Magnetization steps of spins 1/2 on a polyhedron of 12 triangles and 3 quadrilaterals

All 11 sites have spin s = 1/2. H = Σ J Sᵢ·Sⱼ over 24 bonds:
J = 1 on the path 1–2–…–11, 1–4, 1–6, 2–4, 2–7, 2–9, 3–11, 4–6, 4–11, 5–11, 6–10, 7–9, 7–10, 8–10, 9–11
Bound the lowest energy E(S) of each total spin. With M the total Sᶻ, which M are provably the ground state's in H − hM?

Bounds on E(S) are rounded outwards (lower ones down, upper ones up), and the largest ε is rounded up. Gaps, steps and percentages come from the printed numbers.

The polarized state has E(11/2) = 24×0.25 = 6. A magnon Σ uᵢS⁻ᵢ lowers this by ε if εuᵢ = Σⱼ J sⱼ(uᵢ − uⱼ). Here Σⱼ J sⱼ is 1.5 on {1,3,5,8}, 2.5 on {2,6,7,9,10,11} and 3 on {4}, which leads to ε(ε² − 4ε + 5/2)(ε² − 6ε + 33/4)(ε³ − 7ε² + (61/4)ε − 81/8)² = 0. The largest ε is the top root of ε² − 6ε + 33/4, just under 3.8661. Magnons are bosons whose hard cores and SᶻSᶻ repulsion (J > 0) only raise the energy, so E(11/2 − k) ≥ 6 − 3.8661k, and ε is the saturation field.

For S = 5/2, split H − (9/4)M into solvable pieces, whose minima add up to a lower bound. S(A) sums the spins on the sites A, and a ⊗ b → c gives the sizes of two spins and of their sum. M′ is a piece's own M:
  (15/32) S₇·S₈ − (15/32)M′ is least at 1/2 ⊗ 1/2 → 0: (15/32)×(−3/4) − (15/32)×0 = −45/128; likewise S₈·S₉ and S₈·S₁₀
  (1/2) S₂·S(1,3) − (3/4)M′ is least at 1/2 ⊗ 1 → 1/2: (1/2)×(−1) − (3/4)×(1/2) = −7/8; likewise S₆·S(1,5) and S₁₁·S(3,5)
  (1/4) S(1,2,4)² − (3/8)M′ is least at spin 1/2: (1/4)×(3/4) − (3/8)×(1/2) = 0; likewise S(1,4,6)², S(2,3,4)², S(3,4,11)², S(4,5,6)² and S(4,5,11)²
  (27/64) S(2,7,9)² − (19/32)M′ is least at spin 1/2: (27/64)×(3/4) − (19/32)×(1/2) = 5/256; likewise S(6,7,10)² and S(9,10,11)²
  (1/32) S(7,8,9)² − (3/32)M′ is least at spin 1/2: (1/32)×(3/4) − (3/32)×(1/2) = −3/128; likewise S(7,8,10)² and S(8,9,10)²
  (3/64) S(7,8,9,10)² − (3/32)M′ is least at spin 0: (3/64)×0 − (3/32)×0 = 0
  (5/32) S(2,8)·S(7,9) − (5/32)M′ is least at 1 ⊗ 1 → 0: (5/32)×(−2) − (5/32)×0 = −5/16; likewise S(6,8)·S(7,10) and S(8,11)·S(9,10)
Bonds in several pieces get their full J: 2×1/2 = 1 on 1–2, 1–4, 2–4; 27/32 + 5/32 = 1 on 2–7; 15/32 + 2×5/32 + 3/32 + 2×1/16 = 1 on 7–8; 27/32 + 3/32 + 1/16 = 1 on 7–9 (and bonds equivalent by symmetry). The pieces' fields total 2×3/4 + 2×3/8 = 9/4 on 1, 3, 5; 3/4 + 19/32 + 2×3/8 + 5/32 = 9/4 on 2, 6, 11; 6×3/8 = 9/4 on 4; 2×19/32 + 15/32 + 2×5/32 + 3×3/32 = 9/4 on 7, 9, 10; 3×15/32 + 3×5/32 + 4×3/32 = 9/4 on 8. Subtract the squares' s(s+1) terms, 1683/256. The sum is −3×45/128 − 3×7/8 + 3×5/256 − 3×3/128 − 3×5/16 − 1683/256 = −717/64, so at M = S, E(S) ≥ −717/64 + (9/4)S.

A moment bound minimizes ⟨H⟩ requiring only ⟨O†O⟩ ≥ 0 for spin polynomials O of a given degree (at degree 3, scalars and vectors on connected sites), and that S² acts as S(S+1) in the moments used. From degree 2 it also uses two facts about a sector's lowest state: ⟨[H, Sᵢ·Sⱼ×Sₖ]⟩ = 0, and ⟨[O, [H, O]]⟩ ≥ 0 for O = Σ c Sᵢ·Sⱼ. At S = 5/2 the sizes are 16 (<0.1 s), 208 (0.2 s) and 1123 (2 s) moments. Certified bounds on E(S), with the pieces retuned for each S:
S | multiplets | magnons ≥ | pieces ≥ | degree 1 ≥ | degree 2 ≥ | degree 3 ≥ | trial ≤
9/2 | 10 | 2.133 | 1.759 | −3.848 | 2.131 | 2.133 | 2.134
7/2 | 44 | −1.733 | −2.182 | −6.542 | −1.103 | −1.033 | −1.031
5/2 | 110 | −5.599 | −5.579 | −8.497 | −3.492 | −3.430 | −3.416
3/2 | 165 | −9.465 | −6.750 | −9.518 | −4.979 | −4.925 | −4.912
1/2 | 132 | −13.331 | −6.750 | −9.491 | −5.584 | −5.508 | −5.499

Relative to the spectrum's width, about 6 + 5.499 = 11.499, the worst gaps to the trial energies are 68% for magnons (at S = 1/2), 19% for pieces (at S = 5/2), 52% for degree 1 (at S = 9/2), 0.74% for degree 2 (at S = 1/2) and 0.12% for degree 3 (at S = 5/2).

M = S is lowest wherever its trial energy − hS is below the lower bound − hS′ of every other spin S′. That proves these steps below saturation:
  M = 1/2 between h = 0 and −4.925 + 5.499 = 0.574
  M = 3/2 between h = −4.912 + 5.508 = 0.596 and −3.43 + 4.912 = 1.482
  M = 5/2 between h = −3.416 + 4.925 = 1.509 and −1.033 + 3.416 = 2.383
  M = 7/2 between h = −1.031 + 3.43 = 2.399 and 2.133 + 1.031 = 3.164
  M = 9/2 between h = 2.134 + 1.033 = 3.167 and 6 − 2.134 = 3.866
The widest of these, at 3/11 of the full M, spans 23% of the saturation field.